Spectral gap of a quantum graph with eight vertices and 14 wires

The wires are AB, AC, CD, CH, DE, DG, EH, FH of length 1; AH, BD, BF, CF, EG, FG of length 2. The Hamiltonian is −d²/dx², with ψ continuous and outgoing slopes that add up to zero at each vertex, so λ₁ = 0. Bound the gap λ₂. Does deleting a wire raise it or lower it?

Bounds are rounded outwards (lower ones down, upper ones up). Percentages and ratios come from the printed bounds.

No single cut disconnects the graph, so rearrangement compares it with a ring of the same length 20: λ₂ ≥ π²/100 ≥ 0.0986.

From above, take ψ linear on each wire, with A = −9, B = −9, C = −3, D = 5, E = 8, F = −2, G = 12, H = −1.

wire | ℓ | ∫ψ′² | ∫ψ | ∫ψ²
AB | 1 | 0 | −9 | 81
AC | 1 | 36 | −6 | 39
AH | 2 | 32 | −10 | 182/3
BD | 2 | 98 | −4 | 122/3
BF | 2 | 49/2 | −11 | 206/3
CD | 1 | 64 | 1 | 19/3
CF | 2 | 1/2 | −5 | 38/3
CH | 1 | 4 | −2 | 13/3
DE | 1 | 9 | 13/2 | 43
DG | 1 | 49 | 17/2 | 229/3
EG | 2 | 8 | 20 | 608/3
EH | 1 | 81 | 7/2 | 19
FG | 2 | 98 | 10 | 248/3
FH | 1 | 1 | −3/2 | 7/3
all | 20 | 505 | 1 | 2218/3

With its mean removed, λ₂ ≤ 505/(2218/3 − 1²/20) = 30300/44357 ≤ 0.6831.

On all such functions, ∫ψ′² − 0.66∫ψ² has the diagonal (1.62, 0.9, 2.4, 2.4, 1.62, 0.96, 0.9, 2.4) and the off-diagonals −1.11 for ℓ = 1 and −0.72 for ℓ = 2. Of its pivots 1.62, 0.139, −2.51, 8.80, 1.48, 1.93, 0.177, 2.11, one is negative, so these functions' gap exceeds 0.66. The rest of a general ψ vanishes at the vertices, adds its energy without a cross term, and costs at least π²/4. By Cauchy–Schwarz, 1/λ₂ ≤ 1/0.66 + 4/π², so λ₂ ≥ 0.5207. Dividing the wires into equal elements, the same two arguments give:

length | nodes | lower | upper | width/upper | time
1 | 14 | 0.583 | 0.620 | 6.0% | 2 ms
1/2 | 34 | 0.5885 | 0.5975 | 1.5% | 3 ms
1/4 | 74 | 0.5898 | 0.5921 | 0.39% | 6 ms
1/8 | 154 | 0.59010 | 0.59066 | 0.095% | 10 ms

On a wire of length ℓ, a solution of energy k² is fixed by its end values, which allows an exact count. The number of levels below k² is Σ⌊kℓ/π⌋ plus the number of negative Gaussian pivots of the vertex matrix with diagonal Σ cot kℓ and off-diagonals −1/sin kℓ.

Here every kℓ is below π, so only the pivots count.

k | pivots, A to H | count
0.76824 | 2.10, 0.119, −5.96, 10.5, 1.91, 2.46, 0.059, 0.0063 | 1
0.76825 | 2.10, 0.119, −5.97, 10.5, 1.91, 2.46, 0.059, −0.0031 | 2

The count alone gives 0.590192 ≤ λ₂ ≤ 0.590209, and its lower bound is 6.0 times the first one.

Deleting a wire removes both a connection and some length. The same count is repeated for each wire.

deleted | trial ψ at its vertices | new λ₂ ≥ | new λ₂ ≤ | change of midpoint
BD | −9, 5 | 0.48397 | 0.48398 | −18%
FG | −2, 12 | 0.48453 | 0.48454 | −18%
EH | 8, −1 | 0.40355 | 0.40356 | −32%
AH | −9, −1 | 0.58773 | 0.58774 | −0.42%
CD | −3, 5 | 0.44291 | 0.44292 | −25%
BF | −9, −2 | 0.56687 | 0.56688 | −4.0%
DG | 5, 12 | 0.47545 | 0.47546 | −19%
AC | −9, −3 | 0.51030 | 0.51031 | −14%
EG | 8, 12 | 0.74467 | 0.74468 | +26%
DE | 5, 8 | 0.58157 | 0.58158 | −1.5%
CH | −3, −1 | 0.58578 | 0.58579 | −0.75%
CF | −3, −2 | 0.59592 | 0.59593 | +0.97%
FH | −2, −1 | 0.57737 | 0.57738 | −2.2%
AB | −9, −9 | 0.51780 | 0.51781 | −12%

Among these, the largest rise is 26%, for EG, and the largest fall is 32%, for EH.